Gap of a frustration-free condensate with 5 modes

N bosons with annihilators a, b, c, d, e have the Hamiltonian H/N, where H = 2B₁†B₁ + B₂†B₂ + B₃†B₃ + B₄†B₄ + 2B₅†B₅ + 2B₆†B₆ + B₇†B₇ and
B₁ = ac − b²
B₂ = ad − b²
B₃ = ae − bc
B₄ = bc − bd
B₅ = be − cd
B₆ = be − d²
B₇ = ce − de
Bound the least nonzero level Δ as N → ∞.

All bounds are rounded outwards (lower ones down, upper ones up). The percentage width comes from the printed bounds.

H is a sum of positive terms hᵢⱼ, one for each pair of particles. On monomials in the creation operators it acts by differentiation, and is an integer matrix. It conserves n(b) + 2n(c) + 2n(d) + 3n(e). Two particles: H = [[2,0,−4], [0,1,−2], [−2,−1,6]] on ac,ad,b²; H = [[1,−1,0], [−1,2,−1], [0,−1,1]] on ae,bc,bd; H = [[4,−2,−4], [−2,2,0], [−2,0,4]] on be,cd,d²; H = [[1,−1], [−1,1]] on ce,de; and H = 0 on any other pair. So a pair term has norm at most 7.702.

Upper bounds. A condensate φ on which every B vanishes has zero energy. Move one boson to an eigenvector of the weighted sum of ∇B∇Bᵀ/|φ|². That state is an eigenstate of H/N up to an error of order 1/√N, so each nonzero eigenvalue x is at least Δ. A search for condensates with low x gave these examples. By amplitudes a:b:c:d:e,
1:0:0:0:0 has [[0,0,0,0,0], [0,0,0,0,0], [0,0,2,0,0], [0,0,0,1,0], [0,0,0,0,1]], x²(x − 1)²(x − 2) = 0, so Δ ≤ 1.
0:0:1:0:0 has [[2,0,0,0,0], [0,2,0,0,0], [0,0,0,0,0], [0,0,0,2,0], [0,0,0,0,1]], x(x − 1)(x − 2)³ = 0, so Δ ≤ 1.
0:0:0:0:1 has [[1,0,0,0,0], [0,4,0,0,0], [0,0,1,−1,0], [0,0,−1,1,0], [0,0,0,0,0]], x²(x − 1)(x − 2)(x − 4) = 0, so Δ ≤ 1.
1:3:9:9:27 has [[972,−405,−63,9,27], [−405,3105,−471,−1464,315], [−63,−471,911,−576,−57], [9,−1464,−576,1549,−162], [27,315,−57,−162,37]]/901, so Δ ≤ 1.079.
1:1:1:1:1 has [[4,−7,1,1,1], [−7,17,−5,−8,3], [1,−5,7,0,−3], [1,−8,0,13,−6], [1,3,−3,−6,5]]/5, x²(125x³ − 1150x² + 2945x − 2236) = 0, so Δ ≤ 1.457.
1:2:4:4:8 has [[112,−80,−8,4,8], [−80,320,−64,−196,60], [−8,−64,106,−36,−18], [4,−196,−36,229,−48], [8,60,−18,−48,17]]/101, x²(1030301x³ − 7997584x² + 16290593x − 9768046) = 0, so Δ ≤ 1.174.

Lower bounds. H² sums products of pair terms that coincide (≥ 0), share one particle (T) or are disjoint (R ≥ 0). If T + tR ≥ κH for n particles and some fixed t, averaging over the n-subsets of N particles gives T + tR(n − 3)/(N − 3) ≥ κH(N − 2)/(n − 2). For large N the left side is at most H², so Δ ≥ κ/(n − 2). For n = 3, κ is the least generalized eigenvalue away from the zero mode. On the classes of connected states on which H acts:
a²c,a²d,ab²: H = [[4,0,−4], [0,2,−2], [−4,−2,6]], T = [[8,0,−8], [0,2,−2], [−8,−2,10]], (κ − 1)(κ − 2) = 0, κ = 1
a²e,abc,abd,b³: H = [[2,−1,0,0], [−2,4,−1,−12], [0,−1,2,−6], [0,−2,−1,18]], T = [[2,−3,0,12], [−6,25,5,−162], [0,5,6,−66], [4,−27,−11,216]], 5κ³ − 73κ² + 155κ − 71 = 0, κ = 0.6458
abe,ac²,acd,ad²,b²c,b²d: H = [[5,0,−2,−4,−2,0], [0,4,0,0,−4,0], [−2,0,5,0,−2,−4], [−2,0,0,6,0,−2], [−1,−4,−1,0,10,−2], [0,0,−2,−2,−2,8]], T = [[9,8,−6,−12,−20,18], [4,8,0,0,−24,8], [−6,0,16,0,−4,−16], [−6,0,0,18,8,−14], [−10,−24,−2,8,66,−26], [9,8,−8,−14,−26,30]], 91κ⁵ − 1244κ⁴ + 5082κ³ − 6137κ² − 1990κ + 2608 = 0, κ = −0.6262
ace,ade,b²e,bc²,bcd,bd²: H = [[4,−1,−4,−2,0,0], [−1,3,−2,0,−1,0], [−2,−1,14,0,−2,−4], [−1,0,0,4,−1,0], [0,−1,−4,−2,5,−2], [0,0,−4,0,−1,6]], T = [[11,−5,−38,−10,10,16], [−5,6,−12,4,−1,8], [−19,−6,128,8,−21,−44], [−5,2,8,8,−6,2], [10,−1,−42,−12,22,−8], [8,4,−44,2,−4,26]], 206κ⁵ − 3312κ⁴ + 14245κ³ − 9086κ² − 36976κ + 30322 = 0, κ = −1.492
ae²,bce,bde,c²d,cd²,d³: H = [[2,−1,0,0,0,0], [−2,7,−2,−4,−4,0], [0,−2,6,0,−4,−12], [0,−2,0,4,0,0], [0,−2,−2,0,8,0], [0,0,−2,0,0,12]], T = [[2,−6,1,4,4,0], [−12,35,−13,−20,−20,24], [2,−13,40,8,−24,−120], [4,−10,4,8,0,0], [4,−10,−12,0,40,0], [0,4,−20,0,0,96]], 3κ⁵ − 57κ⁴ + 357κ³ − 797κ² + 302κ + 64 = 0, κ = −0.1492
be²,c²e,cde,d²e: H = [[8,0,−2,−4], [0,2,−1,0], [−4,−2,4,−2], [−4,0,−1,6]], T = [[32,4,−8,−20], [4,2,−4,2], [−16,−8,16,−8], [−20,2,−4,26]], κ(κ − 4)(2κ − 9) = 0, κ = 0
ce²,de²: H = [[2,−2], [−2,2]], T = [[4,−4], [−4,4]], κ = 2
That proves nothing.
For n = 4, t = 1, κ is the least generalized eigenvalue away from the zero mode. On the worst classes of connected states on which H acts:
the 8 states connected to a²ce: κ = 0.4629
the 11 states connected to a²e²: κ = 0.08912
the 10 states connected to abe²: κ = 0.6696
the 10 states connected to ace²: κ = −0.1256
ae³,bce²,bde²,c³e,c²de,cd²e,d³e: H = [[3,−1,0,0,0,0,0], [−3,12,−3,0,−4,−4,0], [0,−3,11,0,0,−4,−12], [0,0,0,3,−1,0,0], [0,−4,0,−3,7,−2,0], [0,−4,−4,0,−2,11,−3], [0,0,−4,0,0,−1,15]], T + R = [[6,−12,2,0,4,4,0], [−36,122,−46,12,−44,−40,48], [6,−46,132,0,20,−40,−204], [0,4,0,6,−8,2,0], [12,−44,20,−24,50,−24,6], [12,−40,−40,6,−24,114,−48], [0,16,−68,0,2,−16,198]], 105κ⁶ − 4264κ⁵ + 63328κ⁴ − 416280κ³ + 1141120κ² − 976768κ + 146176 = 0, κ = 0.1883
That proves nothing.

Lower bounds on Δ as n grows. Knabe's version uses only the n-particle gap ε and the pair term's norm, and the other columns are κ/(n − 2):
n | largest matrix | gap ε of H ≥ | Knabe (ε − 7.702)/(n − 2) | t = 0 | t = 1 | t = 100 | seconds
3 | 6 | 1.856 | none | fails (≈ −1.5) | fails (≈ −1.5) | fails (≈ −1.5) | 0.04
4 | 11 | 2.595 | none | fails (≈ −0.21) | fails (≈ −0.063) | 0.233 | 0.06
5 | 17 | 3.285 | none | 0.0693 | 0.231 | 0.582 | 0.1
7 | 35 | 5.096 | none | 0.275 | 0.554 | 0.805 | 0.2
10 | 78 | 8.257 | 0.0693 | 0.377 | 0.761 | 0.852 | 0.5
15 | 214 | 13.35 | 0.434 | 0.427 | 0.869 | 0.893 | 3

So 0.893 ≤ Δ ≤ 1, a width of 11% of the upper bound. A worst state (uncertified) at n = 15, t = 100 has mean composition 93:1:<1:<1:6%, against 100:0:0:0:0% for the nearest tied best condensate above.